7 to 17 fermions held together by springs and Coulomb repulsion

N identical fermions move in the three-dimensional continuum at zero total momentum, with H = Σpᵢ²/2m + Σv(rᵢⱼ) over all pairs and v(r) = r² + 3/r. Units are ħ = m = 1. They have three spin states. Bound the bottom E of the spectrum when these hold 3 + 2 + 2, 4 + 4 + 3 or 6 + 6 + 5 particles.

Bounds are rounded outwards (lower ones down, upper ones up). Gaps come from the printed numbers.

Pairs. At zero total momentum H is the sum over pairs of ap² + v with a = 2/N (Hall–Post), so an even pair is above that operator's lowest even level, and an odd pair above its lowest odd one. Even pairs outnumber odd ones by at most Σ(column − row) over the Young diagram whose columns are the spin populations.
Stars. H is also half the sum, over each choice of a central particle, of the others moving independently around it in ap² + v with a = 1/(N − 1) (Lévy-Leblond). They must fill its levels by Pauli's rule. Let Fₙ be the sum of the lowest n states; labels such as 1p count the levels within a partial wave. A spin state with n particles then contributes [(N − n)Fₙ + nFₙ₋₁]/2.
Upper bounds come from determinants of oscillator orbitals, the lowest being exp(−r²/2s), filled in the order x, y, z, xx, xy, xz, yy, …. With Q quanta, their internal kinetic energy is (Q + (3/2)(N − 1))/2s, and their potential energy is a sum of Talmi integrals Iₖ, the means of v in the densities r²ᵏ exp(−r²/2s). As v is convex in r², any tangent α + λr² lies below it, and that solvable problem bounds E from the same side (envelope theory).

N = 3 + 2 + 2. At a = 2/7 the even and odd levels are at least 4.904 and 5.334. The diagram gives 1, so at least 10 of the 21 pairs are odd, and E ≥ 11 × 4.904 + 10 × 5.334 ≥ 107.2. At a = 1/6 the lowest states are at or above 4.665 (1s) and 4.922 (1p ×3), so E ≥ 2 F₃ + 6.5 F₂ + 2 F₁ = 2 × 14.509 + 6.5 × 9.587 + 2 × 4.665 ≥ 100.6. The determinant has Q = 4 and ⟨H⟩ = 6.5/s + (39/4)I₀ + (17/2)I₁ + (11/4)I₂. At s = 0.474, I₀, I₁, … ≈ 4.8987, 4.6878, 5.1723, so ⟨H⟩ ≈ 13.71 + 101.83 and E ≤ 115.6. The tangent at r = 1.36 has α ≈ 3.309 and λ ≈ 0.4037, so E ≥ 21α + 13√(14λ) ≥ 100.3.

N = 4 + 4 + 3. At a = 2/11 the even and odd levels are at least 4.699 and 4.979. The diagram gives −5, so at least 30 of the 55 pairs are odd, and E ≥ 25 × 4.699 + 30 × 4.979 ≥ 266.8. At a = 1/10 the lowest states are at or above 4.494 (1s) and 4.651 (1p ×3), so E ≥ 7 F₄ + 8 F₃ + 1.5 F₂ = 7 × 18.447 + 8 × 13.796 + 1.5 × 9.145 ≥ 253.2. The determinant has Q = 8 and ⟨H⟩ = 11.5/s + (79/4)I₀ + (53/2)I₁ + (35/4)I₂. At s = 0.417, I₀, I₁, … ≈ 4.958, 4.556, 4.896, so ⟨H⟩ ≈ 27.6 + 261.5 and E ≤ 289.1. The tangent at r = 1.31 has α ≈ 3.435 and λ ≈ 0.3328, so E ≥ 55α + 23√(22λ) ≥ 251.1.

N = 6 + 6 + 5. At a = 2/17 the even and odd levels are at least 4.543 and 4.727. The diagram gives −24, so at least 80 of the 136 pairs are odd, and E ≥ 56 × 4.543 + 80 × 4.727 ≥ 632.5. At a = 1/16 the lowest states are at or above 4.373 (1s), 4.471 (1p ×3) and 4.654 (1d ×5), so E ≥ 11 F₆ + 12 F₅ + 2.5 F₄ = 11 × 27.094 + 12 × 22.440 + 2.5 × 17.786 ≥ 611.7. The determinant has Q = 19 and ⟨H⟩ = 21.5/s + (2447/64)I₀ + (1033/16)I₁ + (321/32)I₂ + (253/16)I₃ + (471/64)I₄. At s = 0.351, I₀, I₁, … ≈ 5.0932, 4.4485, 4.6118, 5.0060, 5.5028, so ⟨H⟩ ≈ 61.3 + 647.9 and E ≤ 709.2. The tangent at r = 1.29 has α ≈ 3.4884 and λ ≈ 0.30125, so E ≥ 136α + 43√(34λ) ≥ 612.0.

Summary. The first bound puts every pair in the even level. The gap is between the best lower bound and the upper one, relative to the trial state's kinetic energy.
N | no Pauli rule | parity | stars | envelope | upper bound | gap
3 + 2 + 2 | 102.9 | 107.2 | 100.6 | 100.3 | 115.6 | 61% (parity)
4 + 4 + 3 | 258.4 | 266.8 | 253.2 | 251.1 | 289.1 | 81% (parity)
6 + 6 + 5 | 617.8 | 632.5 | 611.7 | 612.0 | 709.2 | 125% (parity)